Relaxation rate of a facilitated spin chain with additive rates

In equilibrium the sites of an infinite chain independently hold 0 or 1, with probabilities 1/2 and 1/2. Site i is redrawn at a rate equal to the number of the sets {i − 1, i + 1}, {i + 1, i + 2}, {i + 1, i + 3} and {i − 1, i + 2, i + 3} that hold only 1's. Bound the generator's gap Δ.

All bounds are rounded outwards (lower ones down, upper ones up). The percentage after “at least” comes from the printed bounds, and is rounded down.

Minus the generator is H = Σhᵢ, where hᵢ = g(1 − average over site i), and the rate g depends on the context, which is written with a dot for that site. A site with 111 on its right is always mobile, so that string can spread to free any site, and only constants are invariant.

On 2 free sites (in parentheses) between fixed ones, the slowest blocks of H are
0(00,01,10,11)101: [[1,−1,0,0], [−1,2,0,−1], [0,0,2,−2], [0,−1,−2,3]]/2, characteristic polynomial x(4x³ − 16x² + 17x − 4), eigenvalues 0, 0.329, 1.26, 2.41
0(00,01,10,11)110 (and 1 more with this spectrum): [[1,−1,0,0], [−1,3,0,−2], [0,0,2,−2], [0,−2,−2,4]]/2, characteristic polynomial x(2x³ − 10x² + 13x − 4), eigenvalues 0, 0.449, 1.43, 3.12
0(00,01,10,11)111: [[1,−1,0,0], [−1,2,0,−1], [0,0,2,−2], [0,−1,−2,3]], characteristic polynomial x(x³ − 8x² + 17x − 8), eigenvalues 0, 0.657, 2.53, 4.81
0(01,11)010 (and 2 more with this spectrum): [[1,−1], [−1,1]]/2, eigenvalues 0, 1
0(01,10,11)011 (and 1 more with this spectrum): [[1,0,−1], [0,1,−1], [−1,−1,2]]/2, eigenvalues 0, 1/2, 3/2
1(01,10,11)011 (and 1 more with this spectrum): [[2,0,−2], [0,1,−1], [−2,−1,3]]/2, characteristic polynomial x(2x² − 6x + 3), eigenvalues 0, (3 − √3)/2, (3 + √3)/2

On 3 free sites, the slowest blocks of H are
0(000,001,010,011,100,101,110,111)101: [[1,−1,0,0,0,0,0,0], [−1,2,0,−1,0,0,0,0], [0,0,3,−2,0,0,−1,0], [0,−1,−2,5,0,0,0,−2], [0,0,0,0,1,−1,0,0], [0,0,0,0,−1,3,0,−2], [0,0,−1,0,0,0,3,−2], [0,0,0,−2,0,−2,−2,6]]/2, characteristic polynomial x(8x⁷ − 96x⁶ + 442x⁵ − 1008x⁴ + 1215x³ − 753x² + 211x − 20), eigenvalues 0, 0.189, 0.401, 1.17, 1.34, …
0(001,010,011,101,110,111)011: [[1,0,−1,0,0,0], [0,1,−1,0,0,0], [−1,−1,3,0,0,−1], [0,0,0,2,0,−2], [0,0,0,0,1,−1], [0,0,−1,−2,−1,4]]/2, characteristic polynomial x(2x − 1)(8x⁴ − 44x³ + 74x² − 41x + 6), eigenvalues 0, 0.228, 1/2, 0.655, 1.76, …

Upper bounds. A test function Σₓe^(ikx)uₓ gives Δ ≤ f/S, its Dirichlet form over its variance, per site. Below, [w] is 1 where the string w occurs and 0 elsewhere. For u = [000000] at k = 0, f sums probability × rate × |change|² over one direction of each move that contributes: 00000(1→0)101 1/512 × 1/2 × 1; 00000(1→0)110 1/512 × 1/2 × 1; 00000(1→0)111 1/512 × 1 × 1. S is the Fourier sum of the covariances at all distances. The best few distinct bounds from each length of string, with k the best multiple of π/2 or π/3 for each u:
u | mean | covariance at distance 0, 1, … | k | S | f | Δ ≤
[0] | 1/2 | 1/4 | 0 | 1/4 | 7/32 | 7/8
[00] | 1/4 | 3/16, 1/16 | 0 | 5/16 | 5/64 | 1/4
[10] | 1/4 | 3/16, −1/16 | π | 5/16 | 13/64 | 13/20
[000] | 1/8 | 7/64, 3/64, 1/64 | 0 | 15/64 | 1/32 | 2/15
[100] | 1/8 | 7/64, −1/64, −1/64 | π/2 | 9/64 | 3/64 | 1/3
[0000] | 1/16 | 15/256, 7/256, 3/256, 1/256 | 0 | 37/256 | 1/64 | 4/37
[00000] | 1/32 | 31/1024, 15/1024, 7/1024, 3/1024, … | 0 | 83/1024 | 1/128 | 8/83
[000000] | 1/64 | 63/4096, 31/4096, 15/4096, 7/4096, … | 0 | 177/4096 | 1/256 | 16/177
Optimizing u on 2, 3, 7, 9 sites (2, 4, 64, 256 parameters, 0.3 s) gives Δ ≤ 0.245, 0.130, 0.0645, 0.0537 at k = 0.

Lower bounds. Let εₘ be the least nonzero level of m consecutive terms with the worst fixed boundary. Terms more than 3 apart commute, so their products are ≥ 0, and ‖h‖ ≤ 4. Squaring the block and adding its translates, as Knabe did, then gives Δ ≥ (mεₘ − 3² × 4)/(m − 3), which no length below makes positive. More flexibly, a semidefinite program makes Σᵢⱼhᵢhⱼ/(m − |i − j|) − γΣhᵢ/m + Y⊗1 − 1⊗Y ≥ 0 on the block, where Y acts on the excited states of m − 1 terms, within each class of strings that they connect. Over all translates Y cancels and only distant products are missing, so H² ≥ γH and Δ ≥ γ.
m | largest matrix | εₘ ≥ | that boundary | unknowns in Y | γ | seconds
4 | 16 | 0.1415 | 0…011 | 255 | fails (≈ −0.41) | 0.07
5 | 32 | 0.1093 | 0…011 | 1123 | fails (≈ −0.13) | 0.6
6 | 64 | 0.0896 | 0…011 | 4711 | fails (≈ −0.035) | 16
7 | 128 | 0.0771 | 0…101 | – | not run | 0.07
8 | 256 | 0.0675 | 0…101 | – | not run | 0.3

So Δ ≤ 0.0537, and none of these lower bounds is positive. The level ε₈ exceeds Δ by at least 25%.